Order of two Bloch levels at k = (1/2, 1/2, 1/2) in a body-centred tetragonal lattice with space group I4/mmm

A particle in the infinite continuum has H = −∇² + V, with

V = −0.5 C₁ + 0.3 C₂
C₁ = cos x cos z + cos y cos z
C₂ = cos 2z

The coordinates are the phases bᵢ·r of the conventional cell's reciprocal basis, so ∇² = ∂x² + ∂y² + 0.75∂z², with energies in units of ħ²b₁²/2m. Reciprocal vectors G = (h, j, l) have integer entries with h + j + l even, and |G|² = h² + j² + 0.75l².

At Bloch vectors ±k, with k = (1/2, 1/2, 1/2), sector A is even under (x, y, z) → (y, x, z) and (x, y, −z), and odd under (−x, y, z). Sector B is even under (−x, y, z) and (x, y, −z), and odd under (x, −y, z). Bound their lowest levels, E_A and E_B, and Δ = E_B − E_A.

Bounds are rounded outwards (lower ones down, upper ones up). Percentages, and bounds on Δ for this V, come from the printed numbers.

Term by term V ≥ −(0.5×2 + 0.3×1) = −1.3, and subdividing the cell proves V ≥ v = −0.717.

Sector A has symmetrized waves of kinetic energy 0.6875, 2.1875, 2.6875, …, of which seven are needed.

function | kinetic energy t | mean square
f₁ = sin(x/2) sin(y/2) cos(z/2) | 0.6875 | 1/8
f₂ = sin(x/2) sin(y/2) cos(3z/2) | 2.1875 | 1/8
f₃ = sin(3x/2) sin(y/2) cos(z/2) + sin(x/2) sin(3y/2) cos(z/2) | 2.6875 | 1/4
f₄ = sin(3x/2) sin(y/2) cos(3z/2) + sin(x/2) sin(3y/2) cos(3z/2) | 4.1875 | 1/4
f₅ = sin(x/2) sin(y/2) cos(5z/2) | 5.1875 | 1/8
f₆ = sin(3x/2) sin(y/2) cos(5z/2) + sin(x/2) sin(3y/2) cos(5z/2) | 7.1875 | 1/4
f₇ = sin(x/2) sin(y/2) cos(7z/2) | 9.6875 | 1/8

C₁f₁ = −(1/2) f₁ − (1/2) f₂ + (1/4) f₃ + (1/4) f₄
C₂f₁ = (1/2) f₂ + (1/2) f₅
Vf₁ = 0.25 f₁ + 0.4 f₂ − 0.125 f₃ − 0.125 f₄ + 0.15 f₅
C₁f₂ = −(1/2) f₁ + (1/4) f₃ − (1/2) f₅ + (1/4) f₆
C₂f₂ = (1/2) f₁ + (1/2) f₇
Vf₂ = 0.4 f₁ − 0.125 f₃ + 0.25 f₅ − 0.125 f₆ + 0.15 f₇

So f₁ has energy θ = 0.6875 + 0.25 = 0.9375, and squared couplings (after normalization) w₂ = 0.4² = 0.16, w₃ = 0.125²×2 = 0.03125, w₄ = 0.125²×2 = 0.03125 and w₅ = 0.15² = 0.0225. Orthogonal to f₁ and f₂, H ≥ t + v ≥ 2.6875 − 0.717 = 1.9705. So E = 0.794 is a lower bound if the Schur complement of H − E on f₁ and f₂ is nonnegative. Each other function lowers that by at most the product of its couplings over t + v − E, which leaves 1/8 × [[a, b], [b, c]], with
a = 0.1435 − 0.03125/1.1765 − 0.03125/2.6765 − 0.0225/3.6765 ≥ 0.0991
c = 1.3935 − 0.03125/1.1765 − 0.0625/3.6765 − 0.03125/5.6765 − 0.0225/8.1765 ≥ 1.3416
|b| = |0.4 − 0.03125/1.1765 − 0.0375/3.6765| ≤ 0.3633
As a > 0 and ac ≥ b², E_A ≥ 0.794. From above, f₁ + u f₂ has energy (0.9375 + 0.8 u + 2.1875 u²)/(1 + u²), and u = −0.29 gives E_A ≤ 0.821.

Sector B starts at t = 0.6875, 2.1875, 2.6875, …, of which ten are needed.

function | t | mean square
g₁ = cos(x/2) sin(y/2) cos(z/2) | 0.6875 | 1/8
g₂ = cos(x/2) sin(y/2) cos(3z/2) | 2.1875 | 1/8
g₃ = cos(3x/2) sin(y/2) cos(z/2) | 2.6875 | 1/8
g₄ = cos(x/2) sin(3y/2) cos(z/2) | 2.6875 | 1/8
g₅ = cos(3x/2) sin(y/2) cos(3z/2) | 4.1875 | 1/8
g₆ = cos(x/2) sin(3y/2) cos(3z/2) | 4.1875 | 1/8
g₇ = cos(x/2) sin(y/2) cos(5z/2) | 5.1875 | 1/8
g₈ = cos(3x/2) sin(y/2) cos(5z/2) | 7.1875 | 1/8
g₉ = cos(x/2) sin(3y/2) cos(5z/2) | 7.1875 | 1/8
g₁₀ = cos(x/2) sin(y/2) cos(7z/2) | 9.6875 | 1/8

C₁g₁ = (1/4) g₃ + (1/4) g₄ + (1/4) g₅ + (1/4) g₆
C₂g₁ = (1/2) g₂ + (1/2) g₇
Vg₁ = 0.15 g₂ − 0.125 g₃ − 0.125 g₄ − 0.125 g₅ − 0.125 g₆ + 0.15 g₇
C₁g₂ = (1/4) g₃ + (1/4) g₄ + (1/4) g₈ + (1/4) g₉
C₂g₂ = (1/2) g₁ + (1/2) g₁₀
Vg₂ = 0.15 g₁ − 0.125 g₃ − 0.125 g₄ − 0.125 g₈ − 0.125 g₉ + 0.15 g₁₀

Here θ = 0.6875, and w₂ = 0.15² = 0.0225, w₃ = 0.125² = 0.015625, w₄ = 0.125² = 0.015625, w₅ = 0.125² = 0.015625, w₆ = 0.125² = 0.015625 and w₇ = 0.15² = 0.0225. Keeping g₁ and g₂, with E = 0.6366 below 2.6875 − 0.717:
a = 0.0509 − 0.03125/1.3339 − 0.03125/2.8339 − 0.0225/3.8339 ≥ 0.01057
c = 1.5509 − 0.03125/1.3339 − 0.03125/5.8339 − 0.0225/8.3339 ≥ 1.51941
|b| = |0.15 − 0.03125/1.3339| ≤ 0.12658
As a > 0 and ac ≥ b², E_B ≥ 0.6366. From above, g₁ + u g₂ has energy (0.6875 + 0.3 u + 2.1875 u²)/(1 + u²), and u = −0.099 gives E_B ≤ 0.6727.

So far −0.1844 ≤ Δ ≤ −0.1213, which already puts B lower. Now let P project on a sector's n functions of least kinetic energy, listed above or not. Ritz's upper bound ignores the rest. Schur's lower bound keeps the couplings to them, but lowers V to −0.717 among them. Aronszajn's lowers W = V + 0.717 ≥ 0 to WP(PWP)⁻¹PW, and also bounds the second level, which Temple's inequality needs.

sector | n | Ritz (upper) | Schur | Aronszajn | Temple | (upper − best lower)/splitting | time
A | 1 | 0.94 | 0.69 | 0.73 | 0.63 | 134% | 5 ms
A | 3 | 0.814 | 0.801 | 0.802 | 0.787 | 7.7% | 5 ms
A | 7 | 0.80496 | 0.80399 | 0.80402 | 0.80058 | 0.60% | 5 ms
A | 16 | 0.80411719 | 0.80411627 | 0.80411628 | 0.80410774 | 0.00058% | 5 ms
B | 1 | 0.688 | 0.621 | 0.626 | 0.558 | 40% | 5 ms
B | 4 | 0.661 | 0.644 | 0.644 | 0.625 | 11% | 4 ms
B | 9 | 0.64786 | 0.64763 | 0.64763 | 0.64686 | 0.15% | 5 ms
B | 21 | 0.647678 | 0.647658 | 0.647658 | 0.647542 | 0.013% | 5 ms
B | 48 | 0.64765970 | 0.64765967 | 0.64765967 | 0.64765953 | 1.9×10⁻⁵% | 9 ms

Hence −0.15645752 ≤ Δ ≤ −0.15645658, and B is lower. Among all the levels at this k (uncertified), E_A is band 4 and E_B is shared by bands 2 and 3.

First-order perturbation theory gives Δ = −0.25. Second order gives 0.9375 − 0.16/1.5 − 0.03125/2 − 0.03125/3.5 − 0.0225/4.5 ≈ 0.8013 for A, which is provably too low, by about 1.8% of |Δ|. For B it gives 0.6875 − 0.0225/1.5 − 0.03125/2 − 0.03125/3.5 − 0.0225/4.5 ≈ 0.6429, which is provably too low, by about 3.0% of |Δ|.

With λV in place of V, the two unrounded second-order sums predict Δ ≈ −0.25 λ + 0.09167 λ².

λ | predicted | certified Δ
−1 | 0.342 | [0.327, 0.328]
0.25 | −0.0568 | [−0.0567, −0.0566]
0.5 | −0.102 | [−0.102, −0.101]
1 | −0.158 | [−0.157, −0.156]
2 | −0.133 | [−0.160, −0.159]
4 | 0.467 | [0.0363, 0.0364]

By continuity the two levels cross between λ = 2 and 4.